A parabolic quantum dot with Dresselhaus coupling in a magnetic field

An electron in the continuum plane has H = ½π² + 4.5r² + 1.25(σ_xπ_x − σ_yπ_y) + σ_z, with π = p + 1.25(−y, x) for a field B = 2.5, Pauli matrices σ and ħ = m = e = 1. Enclose E, the lowest level with J = L_z − σ_z/2 = −1/2.

Bounds, including intermediate ones, are rounded outwards (lower ones down, upper ones up). Relative gaps come from the printed numbers.

The Fock–Darwin frequencies are Ω = √(9 + 1.5625) = 3.25 and Ω ± B/2 = 4.5 and 2. With n₊ and n₋ circular quanta, L_z = n₊ − n₋ and the energy is 3.25 + 4.5n₊ + 2n₋ + σ_z. The coupling raises n₊ while turning ↓ to ↑, with the squared element (1.25·4.5)²(n₊ + 1)/3.25 = (2025/208)(n₊ + 1), and raises n₋ while turning ↑ to ↓, with (25/13)(n₋ + 1). The sector is a chain with energies aᵢ and bonds bᵢ from i to i + 1:
i | n₊, n₋, spin | aᵢ | bᵢ²
0 | 0, 0, ↑ | 4.25 | 25/13
1 | 0, 1, ↓ | 4.25 | 2025/208
2 | 1, 1, ↑ | 10.75 | 50/13
3 | 1, 2, ↓ | 10.75 | 2025/104
4 | 2, 2, ↑ | 17.25 | 75/13
5 | 2, 3, ↓ | 17.25 | 6075/208
6 | 3, 3, ↑ | 23.75 | 100/13
7 | 3, 4, ↓ | 23.75 | 2025/52

Read as a gauge field, the coupling costs 1.5625, and the diamagnetic inequality gives H ≥ 3 − 1.5625 − 1 = 0.4375. Completing a square on each mode instead leaves 3.25 − 1 − 225/104 for ↓ and 3.25 + 1 − 25/26 for ↑, so H ≥ 9/104.

Cutting the chain gives upper bounds. For lower bounds, Cauchy–Schwarz trades each bond b of the tail for shifts −w and −b²/w of its two sites. If the tail then stays above ε, there are at most as many levels below ε as negative pivots dᵢ = aᵢ − ε − bᵢ²/dᵢ₊₁.

Keep 3 sites, with w alternating between 0.55 and 1.5 from b₂ on. Site 3 becomes 10.75 − 1.5 − (50/13)/0.55 ≥ 2.256, and site 4 becomes 17.25 − 0.55 − (2025/104)/1.5 ≥ 3.719. Every two sites these rise by 3.0 and 0.0096. At ε = 2.134:
  d₂ = 8.616 − 0.55 ≈ 8.066
  d₁ = 2.116 − (2025/208)/8.066 ≈ 0.90901
  d₀ = 2.116 − (25/13)/0.90901 ≈ 0.00043
With no negative pivots, E ≥ 2.134. The plain cut at ε = 2.184 has
  d₂ = 8.566
  d₁ = 2.066 − (2025/208)/8.566 ≈ 0.92946
  d₀ = 2.066 − (25/13)/0.92946 ≈ −0.0030
With one negative pivot, E ≤ 2.184.

Keep 6 sites, with w alternating between 1.5 and 0.39 from b₅ on. Site 6 becomes 23.75 − 0.39 − (6075/208)/1.5 ≥ 3.888846, and site 7 becomes 23.75 − 1.5 − (100/13)/0.39 ≥ 2.526134. Every two sites these rise by 0.0096 and 1.6. At ε = 2.136222:
  d₅ = 15.113778 − 1.5 ≈ 13.6
  d₄ = 15.113778 − (75/13)/13.6 ≈ 14.69
  d₃ = 8.613778 − (2025/104)/14.69 ≈ 7.288308
  d₂ = 8.613778 − (50/13)/7.288308 ≈ 8.0860624
  d₁ = 2.113778 − (2025/208)/8.0860624 ≈ 0.90978322
  d₀ = 2.113778 − (25/13)/0.90978322 ≈ 0.0000031
With no negative pivots, E ≥ 2.136222. The plain cut at ε = 2.136249 has
  d₅ = 15.113751
  d₄ = 15.113751 − (75/13)/15.1138 ≈ 14.73203
  d₃ = 8.613751 − (2025/104)/14.73203 ≈ 7.2920626
  d₂ = 8.613751 − (50/13)/7.2920626 ≈ 8.08630711
  d₁ = 2.113751 − (2025/208)/8.08630711 ≈ 0.90979266
  d₀ = 2.113751 − (25/13)/0.90979266 ≈ −0.0000020
With one negative pivot, E ≤ 2.136249.

In exact arithmetic, with gaps relative to the oscillator energy 3.25:
sites | first w | lower | upper | relative gap | seconds
1 | 2.4 | 1.8 | 4.3 | 0.77 | 0.03
2 | 1.5 | 1.92 | 2.87 | 0.29 | 0.04
3 | 0.55 | 2.134 | 2.184 | 0.015 | 0.04
4 | 1.5 | 2.1350 | 2.1438 | 0.0027 | 0.04
5 | 0.43 | 2.13621 | 2.13648 | 8.3e-5 | 0.04
6 | 1.5 | 2.136222 | 2.136249 | 8.3e-6 | 0.04
8 | 1.5 | 2.136225185 | 2.136225219 | 1.0e-8 | 0.04

The eigenstate's weights on sites 0 to 5 are about 0.27051, 0.62850, 0.09358, 0.00678, 6.1e-4 and 1.9e-5 (uncertified). They give ⟨σ_z⟩ ≈ −0.271.

The lowest level at six values of J:
J | without the coupling | lower | upper
3/2 | 6.75 | 4.46132 | 4.46133
1/2 | 2.25 | 0.95162 | 0.95163
−1/2 | 4.25 | 2.13622 | 2.13623
−3/2 | 6.25 | 3.62454 | 3.62455
−5/2 | 8.25 | 5.21651 | 5.21652
−7/2 | 10.25 | 6.86647 | 6.86648
Of these, J = 1/2 is the lowest. Any other J has n₊ ≥ 2 or n₋ ≥ 4, so its quanta carry at least 8. Completing squares with a share 0.5 of that energy absorbs the coupling, and leaves at least 3.25 + 0.5·8 + min(−1 − (225/104)/0.5, 1 − (25/26)/0.5) ≥ 1.923, so J = 1/2 is the ground state.